Two electrons in He₄⁶⁺, with neighbouring nuclei 0.4 bohr apart

Nuclei of charges 2, 2, 2 and 2 are fixed in order round a rhombus of side 0.4 bohr, starting at a 120° corner. In atomic units and in the continuum, an electron has h = −∇²/2 − Σ Zₖ/rₖ. Bound the lowest level E of H = h₁ + h₂ + 1/r₁₂.

Final and intermediate bounds are rounded outwards (lower ones down, upper ones up). Gaps come from the printed bounds.

1. The united atom. Sharing the kinetic energy and the repulsion as 1/4, 1/4, 1/4, 1/4 makes H an average of ions of charge 8. Their bare ground state has ⟨r₁₂⟩ = 35/128, so Bazley's projection gives E ≥ −64 + min(128/35, 24) = −2112/35 ≥ −60.35.

2. The two lowest levels e₁ and e₂ of h. With K = (κ² − ∇²)/2, each 1/rₖ is K/κ on e^(−κrₖ) and at most K/(2κ) on its K-orthogonal complement (Coulomb Sturmians). In K's inner product their normalized overlap is S = (1 + κd)e^(−κd) at distance d. So h's nth level is at least −κ²/2 if Σ Zₖ + λₙ ≤ 2κ, where λₙ is the nth largest eigenvalue of SₖₗZₗ.
At κ = 5.87, S is at most 0.3200 (d = 0.4) and 0.0869 (d = 0.4√3), and λ₁ is at most the largest row sum with the weights 1, 0.83, 1, 0.83:
nuclei 1 and 3: 2 + 5.32·0.3200 ≤ 3.703
nuclei 2 and 4: 2 + (4·0.3200 + 1.66·0.0869)/0.83 ≤ 3.716
As 8 + 3.716 ≤ 2·5.87, e₁ ≥ −5.87²/2 ≥ −17.23.
At κ = 4.86, S, rounded up by less than 0.001, is 0.422 and 0.151, and by interlacing λ₂ is at most the largest absolute row sum after subtracting 0.421 from every S:
nuclei 1 and 3: 2·0.579 + 6·0.001 = 1.164
nuclei 2 and 4: 2·0.579 + 4·0.001 + 2·0.271 = 1.704
As 8 + 1.704 ≤ 2·4.86, e₂ ≥ −11.81. Without repulsion, E ≥ −2·17.23 = −34.46.

3. Projecting on the unknown orbital. With Δ = e₂ − e₁, the dipole sum rule limits each coordinate's variance in h's ground state to 1/(2Δ), so ⟨r₁₂⟩ ≤ √(3/Δ) for two electrons in it. Bazley's bound 2e₁ + min(√(Δ/3), Δ) rises with both levels, so their lower bounds may stand in.
E ≥ −2·17.23 + min(√(5.42/3), 5.42) ≥ −33.12.

4. A trial state. Put both electrons in (1 + s)e^(−s) at the centre of charge, with s = 5.3r. Its kinetic energy is (3/14)·5.3², its self-repulsion is (5373/12544)·5.3, and its potential is 5.3·v(s), with v = 1/s − (1/s + 19/14 + 5s/7 + s²/7)e^(−2s).
Charge 4 at distance 0.2: s = 1.06 and v ≥ 0.55711.
Charge 4 at distance 0.4√(3/4): s ≤ 1.8360 and v ≥ 0.45072.
So E ≤ (3/7)·5.3² − 10.6·(4·0.55711 + 4·0.45072) + (5373/12544)·5.3 ≤ −28.42.

Result: −33.12 ≤ E ≤ −28.42. Relative to the trial state's total binding, 28.42, the gaps are 112% (united atom), 21.3% (no repulsion) and 16.5% (sum rule). A Gaussian basis gives e₁ ≈ −15.78 and e₂ ≈ −8.55 (uncertified), with which step 3 would give −30.01.

Second case. Nuclei of charges 2, 2, 2 and 2 are fixed in order round a rhombus of side 0.8 bohr, starting at a 120° corner.

1. The united atom. As in the last case.

2. The two lowest levels e₁ and e₂ of h.
At κ = 5.21, S is at most 0.0801 (d = 0.8) and 0.0061 (d = 0.8√3), and λ₁ is at most the largest row sum with the weights 1, 0.8, 1, 0.8:
nuclei 1 and 3: 2 + 5.2·0.0801 ≤ 2.417
nuclei 2 and 4: 2 + (4·0.0801 + 1.6·0.0061)/0.8 ≤ 2.413
As 8 + 2.417 ≤ 2·5.21, e₁ ≥ −5.21²/2 ≥ −13.58.
At κ = 5.00, S, rounded up by less than 0.001, is 0.092 and 0.008, and by interlacing λ₂ is at most the largest absolute row sum after subtracting 0.091 from every S:
nuclei 1 and 3: 2·0.909 + 6·0.001 = 1.824
nuclei 2 and 4: 2·0.909 + 4·0.001 + 2·0.084 = 1.99
As 8 + 1.99 ≤ 2·5.00, e₂ ≥ −12.5. Without repulsion, E ≥ −2·13.58 = −27.16.

3. Projecting on the unknown orbital.
E ≥ −2·13.58 + min(√(1.08/3), 1.08) = −26.56.

4. A trial state. Put both electrons in (1 + s)e^(−s) at the centre of charge, with s = 3.5r. Its kinetic energy is (3/14)·3.5², its self-repulsion is (5373/12544)·3.5, and its potential is 3.5·v(s), with v = 1/s − (1/s + 19/14 + 5s/7 + s²/7)e^(−2s).
Charge 4 at distance 0.4: s = 1.4 and v ≥ 0.51048.
Charge 4 at distance 0.8√(3/4): s ≤ 2.4249 and v ≥ 0.37839.
So E ≤ (3/7)·3.5² − 7·(4·0.51048 + 4·0.37839) + (5373/12544)·3.5 ≤ −18.13.

Result: −26.56 ≤ E ≤ −18.13. Relative to the trial state's total binding, 18.13, the gaps are 233% (united atom), 49.8% (no repulsion) and 46.5% (sum rule). A Gaussian basis gives e₁ ≈ −10.31 and e₂ ≈ −7.28 (uncertified), with which step 3 would give −19.62.